Can H₅⁴⁺ as a piece of the body-centred cubic lattice hold together at any size?

Nuclei 1–5, each of charge 1, are fixed at (0,0,1), (0,2,1), (1,1,0), (2,0,1) and (2,2,1), in units of a/√3. An electron in ℝ³, at distances r₁, …, r₅ from them, has H = −½Δ − 1/r₁ − … − 1/r₅ in atomic units. Does its ground energy E(a), plus the nuclear repulsion, ever fall below hydrogen's −0.5? If the charges are multiplied by t, below which t* does some size fall under the scaled atom's −0.5t²?

Bounds are rounded outwards (lower ones down, upper ones up), with coefficients of −1/a² rounded up and sizes after "up to" rounded down. The gap comes from the printed bounds.

The point group C₄v makes the sites within {1,2,4,5} equivalent. The repulsion is u/a with u = 4/1 + 4/1.15 + 2/1.63, which with exact distances is between 8.68 and 8.69. So H₅⁴⁺ can be bound only where B = a(−0.5 − E) exceeds u.

Large a. For any vector field F, ‖∇ψ + Fψ‖² ≥ 0 shows that E is above the least value of W = potential + ½div F − ½F². Take F radial, of size Z(1 − r²/(0.5a)²), within 0.5a of each nucleus Z, and zero elsewhere. There the other charges Z′, at distances xa, attract by at most Φ/a + Gr/a², with Φ = Σ Z′/x and G = Σ Z′/(x(x − 0.5)). So W ≥ −Z²/2 − Φ/a − Gr/a² + (Z²r²/2 − 2Zr)/(0.5a)². Minimizing over r leaves −Z²/2 − Φ/a − (2 + 0.25G/Z)²/(0.5a²). Outside, W is harmonic, and it jumps up on leaving a sphere, so it is no lower. With exact distances and Φ and G rounded up, E is above the least of these:
site 1: Φ = 1/1 + 2/1.15 + 1/1.63 ≈ 3.35 and G = 1/(1×0.5) + 2/(1.15×0.655) + 1/(1.63×1.13) ≈ 5.19, giving −0.5 − 3.35/a − 21.8/a²;
site 3: Φ = 4/1 ≈ 4 and G = 4/(1×0.5) ≈ 8, giving −0.5 − 4/a − 32/a².

Small a. E rises with a (Lieb–Simon) from the united atom's −12.5, so B ≤ u up to a = 8.68/12 ≥ 0.72. Birman–Schwinger floors carry that on. They keep 4 shells of Sturmians a site, and overstate the attraction by giving all later shells the next one's strength, 1/5:
E(0.72) ≥ −5.4 covers a ≤ 8.68/4.9, so up to 1.7.
E(1.7) ≥ −3.03 covers a ≤ 8.68/2.53, so up to 3.4.
E(3.4) ≥ −1.87 covers a ≤ 8.68/1.37, so up to 6.3.
E(6.3) ≥ −1.63 covers a ≤ 8.68/1.13, so up to 7.6.
From 7.6 on, the large-a formula gives B ≤ 8.3 ≤ 8.68. So no size of this H₅⁴⁺ is bound. With 1, 2 and 3 shells the steps only get to 2.1, 3.8 and 5.7. It takes 4 steps with 4 shells (40 ms) and 4 steps with 6 shells (0.1 s).

Charges times t, at size a/t, have t² times the energy and t³ times the repulsion, so t* = sup B/u. (Below it the cluster beats one atom and bare nuclei, though it may still break up in other ways.) The floors below use 16 shells, or where starred Neumann bracketing with a sphere around each nucleus. Between rows E rises, and a²E lies above its chord, being a minimum of functions linear in a. That gives a ceiling on B throughout the stretch from the row before. The last column, from Gaussians, is uncertified.
a | E ≥ | B ≤ | B ≤, throughout | B ≈
0.5 | −6.624 | 3.07 | 3.32 | 3.06
1 | −4.372 | 3.88 | 3.88 | 3.87
1.5 | −3.294 | 4.20 | 4.20 | 4.19
2 | −2.661 | 4.33 | 4.33 | 4.32
2.5 | −2.243 | 4.36 | 4.36 | 4.35
3 | −1.948 | 4.35 | 4.37 | 4.34
4 | −1.564 | 4.26 | 4.35 | 4.25
5 | −1.332 | 4.16 | 4.26 | 4.14
6 | −1.185 | 4.11 | 4.17 | 4.08
8 | −1.015 | 4.12 | 4.19 | 4.03
10 | −0.9200 | 4.20 | 4.23 | 4.01
12 | −0.8617 | 4.35 | 4.35 | 4.01
15 | −0.8104 | 4.66 | 4.66 | 4.00
20 | −0.7733 | 5.47 | 5.47 | 4.00
25 | −0.7071* | 5.18 | 5.50 | 4.00
Beyond 25, the large-a formula gives B ≤ 5.28. At a = 2.5 a Sturmian trial function has E ≤ −2.24, so B reaches 4.35. The ceiling 5.5 comes from 20 ≤ a ≤ 25, where B is really about 4.00, so most of the slack there is in the floors. So 4.35/8.69 ≤ t* ≤ 5.5/8.68, or t* is in [0.500, 0.634], a gap of 27% of the lower end.